Bounds on the magnetization curve of the spin-1/2 Heisenberg antiferromagnet on a partly triangle-decorated CdSO₄ net, J = (1, 1/3, 1)

Spins 1/2 sit on the infinite CdSO₄ net with an extra site joined to both ends of each bond of one kind. Its 3D cell has four sites (A1, A2, B1, B2), and A1(1,0,0) is A1 shifted by (1,0,0) cells. Each cell's eight bonds form three symmetry classes:
class 1, J₁ = 1: A1–A1(1,0,0), A2–A2(0,1,0) (original bonds, making chains)
class 2, J₂ = 1/3: A1–B2, A1–B2(−1,0,0), A2–B1, A2–B1(0,1,0) (making chains)
class 3, J₃ = 1: A1–A2, A1–A2(0,0,1) (original bonds, making chains)
H = Σ J Sᵢ·Sⱼ − h Σ Sᶻᵢ counts each bond once, with ħ = 1. Bound the ground-state energy per site e at every h ≥ 0, and the field h* at which all spins become polarized.

Decimal bounds and ranges are rounded outwards (lower ends down, upper ends up), the cone's coefficient of sin²θ up and its highest h down. Gaps and the trial energy's size come from the rounded bounds.

Let c₁, c₂, c₃ be the mean of ⟨S·S⟩ over each class, and m that of ⟨Sᶻ⟩, which by site letter is m = (1/2)m(A) + (1/2)m(B). Then e = (1/2)c₁ + (1/3)c₂ + (1/2)c₃ − hm. A piece with total spin T has Tᶻ ≤ T, so any rising line under its levels, plotted against T, is an operator inequality in Tᶻ. Averaged over the piece's symmetry copies, it holds for these means in any state. S₁, S₂, … are a piece's spins as listed, and a sum of spins shares its letter with its quantum number.

The bond A1–A1(1,0,0) has levels −3/4, 1/4 at T = 0, 1, so c₁ ≥ max[−3/4, 2m(A) − 3/4].
The bond A1–B2 likewise gives c₂ ≥ max[−3/4, m(A) + m(B) − 3/4].
The bond A1–A2 likewise gives c₃ ≥ max[−3/4, 2m(A) − 3/4].
(a) On the four-arm star {A1, A2, A1(1,0,0), A1(−1,0,0), A2(0,0,1)}, K = S₂+S₃+S₄+S₅ and T = S₁+K give S₁·K = (1/2)T(T+1) − (1/2)K(K+1) − 3/8. Its lowest level for each T is −1, −3/2, 1 at T = 1/2, 3/2, 5/2, and Tᶻ averages to 5m(A). So
  2c₁ + 2c₃ ≥ max[−3/2, (25/2)m(A) − 21/4].
(b) On the triangle {A1, B2, A1(1,0,0)}, T = S₁+S₂+S₃ gives S₁·S₂ + S₁·S₃ + S₂·S₃ = (1/2)T(T+1) − 9/8. Its lowest level for each T is −3/4, 3/4 at T = 1/2, 3/2, and Tᶻ averages to 2m(A) + m(B). So
  c₁ + 2c₂ ≥ max[−3/4, 3m(A) + (3/2)m(B) − 3/2].
(c) On the 5-site piece {A1, A2, A2(0,0,1), B2, A1(1,0,0)}, K = S₄+S₅, L = S₂+S₃+K and T = S₁+L give 2S₁·L + S₄·S₅ = T(T+1) − L(L+1) + (1/2)K(K+1) − 3/2. Its lowest level for each T is −11/4, −11/4, 9/4 at T = 1/2, 3/2, 5/2, and Tᶻ averages to 4m(A) + m(B). So
  2c₁ + 3c₂ + 4c₃ ≥ max[−11/4, 20m(A) + 5m(B) − 41/4].

Minimizing e under these, with c₁ ≤ 1/4, c₂ ≤ 1/4, c₃ ≤ 1/4, |m(A)| ≤ 1/2 and |m(B)| ≤ 1/2, gives a broken line:
h | optimal c₁, c₂, c₃ | optimal m(A), m(B) | e ≥
0 to 4/7 | −11/28, −5/28, −5/14 | 0, 1/2 | −73/168 − (1/4)h
4/7 to 5/3 | −11/46, −7/92, −47/92 | 11/92, 1/2 | −221/552 − (57/184)h
5/3 to 13/3 | −3/8, 3/32, −3/8 | 3/16, 1/2 | −11/32 − (11/32)h
above 13/3 | 1/4, 1/4, 1/4 | 1/2, 1/2 | 1/3 − (1/2)h
As e is concave in h, and its slope is at least −1/2, only the corners need proof, each by a positive combination of the inequalities:
  h = 0: e = (13/42)(c₁ + c₃) + (2/21)(c₁ + 2c₂) + (1/21)(2c₁ + 3c₂ + 4c₃) ≥ −13/56 − 1/14 − 11/84 = −73/168
  h = 4/7: e = (1/7)(−m(B)) + (13/42)(c₁ + c₃) + (1/21)(2c₁ + 4c₂ − 6m(A) − 3m(B)) + (1/21)(2c₁ + 3c₂ + 4c₃) ≥ −1/14 − 13/56 − 1/7 − 11/84 = −97/168
  h = 5/3: e = (7/12)(−m(B)) + (1/6)(c₃ − 2m(A)) + (1/3)(c₁ + c₃) + (1/12)(2c₁ + 4c₂ − 6m(A) − 3m(B)) ≥ −7/24 − 1/8 − 1/4 − 1/4 = −11/12
  h = 13/3: e = (23/12)(−m(B)) + (1/3)(c₁ − 2m(A)) + (1/2)(c₃ − 2m(A)) + (1/12)(2c₁ + 4c₂ − 6m(A) − 3m(B)) ≥ −23/24 − 1/4 − 3/8 − 1/4 = −11/6

Trial states give upper bounds. In the cone state the spins have azimuth 0° at A1, 180° at A2, 90° at B1, 105° at B2, advancing by 195°, 195° and 0° per cell along the axes, and one polar angle θ. So e ≤ −0.2565 sin²θ + (1/3) cos²θ − (1/2)h cos θ, which is least at cos θ ≈ 0.4238 h, up to 1.
State 1 has all spins up: c₁ = 1/4, c₂ = 1/4, c₃ = 1/4 and m = 1/2, so e ≤ 1/3 − (1/2)h.

The pieces are added one at a time below. Gaps are relative to 0.256, the size of the trial energy at h = 0. The last column is what the inequalities allow once e is at most the trial energy, before that is rounded.
h | e ≥ from bonds | with (a) | with (b) | with (c) | e ≤ | gap | m over its saturated value
0 | −1.000 | −0.625 | −0.500 | −0.435 | −0.256 (cone) | 70% | ≤ 0.73
1 | −1.084 | −0.740 | −0.723 | −0.711 | −0.362 (cone) | 136% | ≤ 0.89
2 | −1.334 | −1.084 | −1.032 | −1.032 | −0.680 (cone) | 138% | 0.24 to 0.99
3 | −1.584 | −1.428 | −1.375 | −1.375 | −1.166 (state 1) | 82% | 0.48 to 1.00
4 | −1.834 | −1.771 | −1.719 | −1.719 | −1.666 (state 1) | 21% | 0.64 to 1.00

Above h = 13/3 the lower bound equals the polarized state's energy, so h* ≤ 13/3 < 4.334. The cone is lower than that state up to h = 2.359. Small tilts εu, with u = 1, −1, 0, 0 on A1, A2, B1, B2 and reversed with each step along the first or second axis, do better. As Σ(uᵢ − uⱼ)² is 8, 4 and 8 by class, they change a cell's energy by ε²/2 times hΣSᵢuᵢ² − ΣJSᵢSⱼ(uᵢ − uⱼ)² = h − 13/3, which is negative for h < 13/3. So h* = 13/3 exactly.